A quantum dot of 23 unit cubes in four layers

Layer 1:
· · · ·
· · · ·
A · · ·
· · · ·

Layer 2:
· · · ·
B C D ·
E F G H
I J K L

Layer 3:
· M · ·
· N O ·
P Q R ·
S T U V

Layer 4:
· · · ·
· W · ·
· · · ·
· · · ·

Layers are stacked along z, with x to the right and y up the page. Bound the lowest eigenvalue λ of the continuum −∇² in the union of A to W, with ψ = 0 on its surface. Which shared faces matter most to the lower bound?

Bounds are rounded outwards (lower ones down, upper ones up). Gaps and losses come from the printed bounds.

Enlarging the dot lowers λ, so the enclosing 4×4×4 box gives λ ≥ π²(1/16 + 1/16 + 1/16) ≥ 1.850. The ball of the same volume 23, with a radius just under 1.7642, lies lower too (Faber–Krahn), so λ ≥ π²/1.7642² ≥ 3.171. Along a wall-to-wall chord of length ℓ, the kinetic energy is at least π²/ℓ² per unit probability. Summed over the axis-parallel chords through a point, 1/ℓ² is 1/16 + 1/9 + 1/9 = 41/144 in E; 1/9 + 1/9 + 1/9 = 1/3 in C; 1/16 + 1/16 + 1/4 = 3/8 in T; 1/16 + 1/9 + 1/4 = 61/144 in F, G, I, J, K, N, Q and U; 1/9 + 1/9 + 1/4 = 17/36 in D, P and R; 1/16 + 1/4 + 1/4 = 9/16 in L and S; and no less in A, B, H, M, O, V and W. So λ ≥ 41π²/144 ≥ 2.810.

A plane section, which costs at least its own lowest level (certified separately), can replace two of the chords. Each cube then pays for its section and for the chord normal to it.

normal | sections and their lower bounds | a cheapest cube | λ ≥
x | CFJMNQTW 3.35; DGKORU 3.56; ABEIPS 4.31; HLV 9.58 | F: 3.35 + π²/16 | 3.96
y | IJKLSTUV 3.08; AEFGHPQR 3.41; BCDNOW 4.47; M 19.73 | T: 3.08 + π²/16 | 3.69
z | BCDEFGHIJKL 1.94; MNOPQRSTUV 2.64; A, W 19.73 | C: 1.94 + π²/9 | 3.03

The inscribed 2×3×2 box CDFGJKNOQRTU gives λ ≤ 11π²/18 ≤ 6.032. A better trial state mixes the normalized ground states of three boxes, each extended by zero: u₁ on CDFGJKNOQRTU (2×3×2, level 6.032), u₂ on EFGIJKPQRSTU (3×2×2, level 6.032) and u₃ on BCDEFGIJK (3×3×1, level 12.07). Where they overlap, (∫uᵢuⱼ, ∫∇uᵢ·∇uⱼ) is (0.656, 3.06) for u₁u₂; (0.486, 2.27) for u₁u₃ and u₂u₃. These are rounded to the safe side, and ψ = 10u₁ + 10u₂ + u₃ has ∫ψ² ≥ 351.64 and ∫|∇ψ|² ≤ 1921.27, so λ ≤ 5.464.

Hersch's method gives each shared face its own number p, and adds p∫ψ² over that face to the energy on one side and −p∫ψ² on the other, which changes nothing in total. Each cube then separates into intervals with these Robin coefficients at their ends (∞ at walls), and λ is at least the lowest cube's level. The table gives each interval's two coefficients and its ground state, with rounded constants and coordinates measured within the cube, and adds up the exact levels, each rounded down.

cube | x ends: ground state | y | z | level ≥
A | (∞, ∞): sin(πx) | (∞, ∞): sin(πy) | (∞, −3.8): sinh(3.80z) | 9.86 + 9.86 − 14.42 = 5.30
B | (∞, −1.6): sinh(1.43x) | (−1.8, ∞): sinh(1.68(1−y)) | (∞, ∞): sin(πz) | −2.04 − 2.82 + 9.86 = 5.00
C | (1.6, 0.3): cos(1.18x − 0.93) | (−0.9, ∞): sin(0.542(1−y)) | (∞, 0.3): sin(1.74z) | 1.39 + 0.29 + 3.03 = 4.71
D | (−0.3, ∞): sin(1.35(1−x)) | (−0.8, ∞): sin(0.759(1−y)) | (∞, −0.1): sin(1.50z) | 1.82 + 0.57 + 2.26 = 4.65
E | (∞, −0.7): sin(0.921x) | (0.5, 1.8): cos(1.31y − 0.37) | (3.8, 0.4): sin(1.47z + 0.37) | 0.84 + 1.71 + 2.15 = 4.70
F | (0.7, 0.4): cos(0.995x − 0.61) | (0.5, 0.9): cos(1.11y − 0.42) | (∞, 0): sin(πz/2) | 0.99 + 1.22 + 2.46 = 4.67
G | (−0.4, 2.7): sin(0.822(1−x) + 0.30) | (0.5, 0.8): cos(1.08y − 0.44) | (∞, 0.2): sin(1.69z) | 0.67 + 1.15 + 2.85 = 4.67
H | (−2.7, ∞): sinh(2.67(1−x)) | (−0.1, ∞): sin(1.50(1−y)) | (∞, ∞): sin(πz) | −7.16 + 2.26 + 9.86 = 4.96
I | (∞, −0.7): sin(0.921x) | (∞, −0.5): sin(1.17y) | (∞, 0): sin(πz/2) | 0.84 + 1.35 + 2.46 = 4.65
J | (0.7, 0.3): cos(0.945x − 0.64) | (∞, −0.5): sin(1.17y) | (∞, 0): sin(πz/2) | 0.89 + 1.35 + 2.46 = 4.70
K | (−0.3, 1.6): sin(0.752(1−x) + 0.44) | (∞, −0.5): sin(1.17y) | (∞, 0.2): sin(1.69z) | 0.56 + 1.35 + 2.85 = 4.76
L | (−1.6, ∞): sinh(1.43(1−x)) | (∞, 0.1): sin(1.63y) | (∞, 1): sin(2.03z) | −2.04 + 2.66 + 4.11 = 4.73
M | (∞, ∞): sin(πx) | (−3.8, ∞): sinh(3.80(1−y)) | (∞, ∞): sin(πz) | 9.86 − 14.42 + 9.86 = 5.30
N | (∞, 0.7): sin(1.92x) | (−0.8, 3.8): sinh(0.141(1−y) + 0.037) | (−0.3, 3.8): sin(1.02(1−z) + 0.26) | 3.68 − 0.03 + 1.04 = 4.69
O | (−0.7, ∞): sin(0.921(1−x)) | (−0.5, ∞): sin(1.17(1−y)) | (0.1, ∞): sin(1.63(1−z)) | 0.84 + 1.35 + 2.66 = 4.85
P | (∞, −1.1): sinh(0.553x) | (0.5, ∞): sin(1.84(1−y)) | (−0.4, ∞): sin(1.26(1−z)) | −0.31 + 3.37 + 1.59 = 4.65
Q | (1.1, 0.2): cos(1.02x − 0.82) | (0.5, 0.8): cos(1.08y − 0.44) | (0, ∞): cos(πz/2) | 1.03 + 1.15 + 2.46 = 4.64
R | (−0.2, ∞): sin(1.43(1−x)) | (0.3, 0.5): cos(0.861y − 0.34) | (−0.2, ∞): sin(1.43(1−z)) | 2.05 + 0.74 + 2.05 = 4.84
S | (∞, −0.7): sin(0.921x) | (∞, −0.5): sin(1.17y) | (0, ∞): cos(πz/2) | 0.84 + 1.35 + 2.46 = 4.65
T | (0.7, 0.3): cos(0.945x − 0.64) | (∞, −0.5): sin(1.17y) | (0, ∞): cos(πz/2) | 0.89 + 1.35 + 2.46 = 4.70
U | (−0.3, 2.3): sin(0.877(1−x) + 0.36) | (∞, −0.3): sin(1.35y) | (−0.2, ∞): sin(1.43(1−z)) | 0.76 + 1.82 + 2.05 = 4.63
V | (−2.3, ∞): sinh(2.25(1−x)) | (∞, ∞): sin(πy) | (−1, ∞): (1−z) | −5.06 + 9.86 = 4.80
W | (∞, ∞): sin(πx) | (∞, ∞): sin(πy) | (−3.8, ∞): sinh(3.80(1−z)) | 9.86 + 9.86 − 14.42 = 5.30

Hence λ ≥ 4.63, set by U, which beats the planes' 3.96. Subdividing tightens this. Each row below uses the optimal p on its grid for the lower bound, and Rayleigh–Ritz with piecewise triquadratic functions for the upper one. Graded parts grow as 1:3:5 from both ends.

parts per side | numbers p | functions | lower | upper | gap/upper | time
1 | 38 | 83 | 4.71 | 5.02 | 6.2% | 10 ms
2 equal | 428 | 1023 | 4.79 | 4.96 | 3.4% | 70 ms
4 equal | 3920 | 9887 | 4.858 | 4.935 | 1.6% | 1.3 s
4 graded | 3920 | 9887 | 4.878 | 4.929 | 1.0% | 1.6 s
6 graded | 13788 | 35423 | 4.899 | 4.926 | 0.55% | 17 s

The undivided cubes give 4.716 with optimal p. Here one face at a time is held at p = 0, a plain Neumann cut, and the others are re-optimized.

face | size of its best p | λ ≥ | loss
G–H | 2.76 | 4.589 | 0.127
P–Q | 1.16 | 4.601 | 0.115
A–E | 3.88 | 4.605 | 0.111
N–Q | 0.88 | 4.628 | 0.088
C–F | 0.83 | 4.631 | 0.085
N–W | 3.88 | 4.633 | 0.083
E–F | 0.71 | 4.650 | 0.066
B–E | 1.84 | 4.655 | 0.061
M–N | 3.88 | 4.660 | 0.056
B–C | 1.63 | 4.674 | 0.042
F–J | 0.51 | 4.674 | 0.042
D–G | 0.81 | 4.675 | 0.041
U–V | 2.35 | 4.678 | 0.038
Q–T | 0.48 | 4.680 | 0.036

No other face costs more than the last row. The largest p, 3.88 at A–E (tied with two others), isn't the most needed: its two cubes hold 4.0% of the best trial state, and those of G–H hold 9.8%.